Frustrating spins 1/2 and 5/2 on a butterfly with four outer sites

Sites 1, 2 have spin s = 5/2; sites 3…8 have spin s = 1/2. H = Σ J Sᵢ·Sⱼ over 13 bonds:
J = 3 on 1–3, 1–4, 2–3, 2–4
J = 1 on 1–5, 1–6, 2–7, 2–8
J = x on 1–2, 3–5, 3–7, 4–6, 4–8
As x rises from 0, bound the first point x* at which the ground state's total spin changes.

Bounds are rounded outwards (lower ones down, upper ones up), and the intercepts and slopes of the states' lines are rounded up. Percentages come from the printed bounds.

Write H = A + xB. For x ≤ 0, Lieb–Mattis applies to the sublattices {1,2} and {3…8}, of spins 2×5/2 = 5 and 6×1/2 = 3, so S = 2. Let E be the lowest energy with S = 2, and F that of the other 8 sectors. Certified diagonalization (<0.1 s) gives, at x = 0:
S | multiplets | energy ≥ | slope ⟨B⟩ ≤
0 | 20 | −17.440 | −2.594
1 | 50 | −20.957 | 1.537
2 | 62 | −24.485 | 6.818
3 | 63 | −22.520 | 6.768
4 | 57 | −20.020 | 6.463
5 | 42 | −16.876 | 6.188
The 3 sectors left out have energy ≥ −13.259.

Split B into solvable pieces, with S(…) summing spins:
  S₃·S(5,7) ≥ −(1/2)×(1 + 1) = −1; likewise S₄·S(6,8)
  S₁·S₂ ≥ −(5/2)×(5/2 + 1) = −8.75
So B ≥ −2×1 − 8.75 = −10.75. By Weyl, F ≥ −22.52 − 10.75x while E's state at x = 0 gives E ≤ −24.484 + 6.818x, so x* ≥ 1.964/17.568 ≥ 0.111.

E and F are concave, so they lie above their chords and below their states' lines ⟨A⟩ + x⟨B⟩. The spin holds while one of E's lines is under F's chords, and has changed once one of F's lines is under E's chords. A coarse scan first finds the spin changed at x = 1, so start there.
x = 1: E ≥ −19.683 with line −18.848 − 0.834x, and F ≥ −20.763 (S = 0) with line −16.397 − 4.365x.
  −24.484 + 6.818x minus F's chord is −1.964 at 0 and 3.097 at 1, so x* ≥ 1×1.964/5.061 ≥ 0.38.
  −16.397 − 4.365x minus E's chord is 8.088 at 0 and −1.079 at 1, so x* ≤ 1×8.088/9.167 ≤ 0.89.
x = 0.5: E ≥ −21.255 with line −24.156 + 5.805x, and F ≥ −20.383 (S = 1) with line −20.67 + 0.578x.
  [0, 0.5] is safe: at worst, at 0.5, −21.253 < −20.383.
  −24.156 + 5.805x minus F's chord is −0.8705 at 0.5 and 2.412 at 1, so x* ≥ 0.5 + 0.5×0.8705/3.2825 ≥ 0.63.
  −20.67 + 0.578x minus E's chord is 0.874 at 0.5 and −0.409 at 1, so x* ≤ 0.5 + 0.5×0.874/1.283 ≤ 0.85.
x = 0.7: E ≥ −20.227 with line −23.194 + 4.241x, and F ≥ −20.345 (S = 1) with line −20.162 − 0.26x.
  −23.194 + 4.241x minus F's chord is −0.6905 at 0.5 and 0.1197 at 0.7, so x* ≥ 0.5 + 0.2×0.6905/0.8102 ≥ 0.6704.
  −20.162 − 0.26x minus E's chord is 0.963 at 0.5 and −0.117 at 0.7, so x* ≤ 0.5 + 0.2×0.963/1.08 ≤ 0.6784.
x = 0.675: E ≥ −20.3358 with line −23.39 + 4.525x, and F ≥ −20.3394 (S = 1) with line −20.2489 − 0.1339x.
  −23.39 + 4.525x minus F's chord is −0.7445 at 0.5 and 0.003775 at 0.675, so x* ≥ 0.5 + 0.175×0.7445/0.748275 ≥ 0.6741.
  −20.2489 − 0.1339x minus E's chord is 0.93915 at 0.5 and −0.0034825 at 0.675, so x* ≤ 0.5 + 0.175×0.93915/0.9426325 ≤ 0.6744.

So 0.6741 ≤ x* ≤ 0.6744. The width is 0.045% of the lower end, and Weyl's bound reached 16% of that end. To first order in x, S = 1 would cross at (−20.957 + 24.485)/(6.818 − 1.537) ≈ 0.668. Classical spins start to cant near 0.574. Further diagonalization finds a ground state with S = 1 at x = 0.676; S = 0 at x = 1, 1.5 and 2; S = 1 at x = 3, 5 and 10.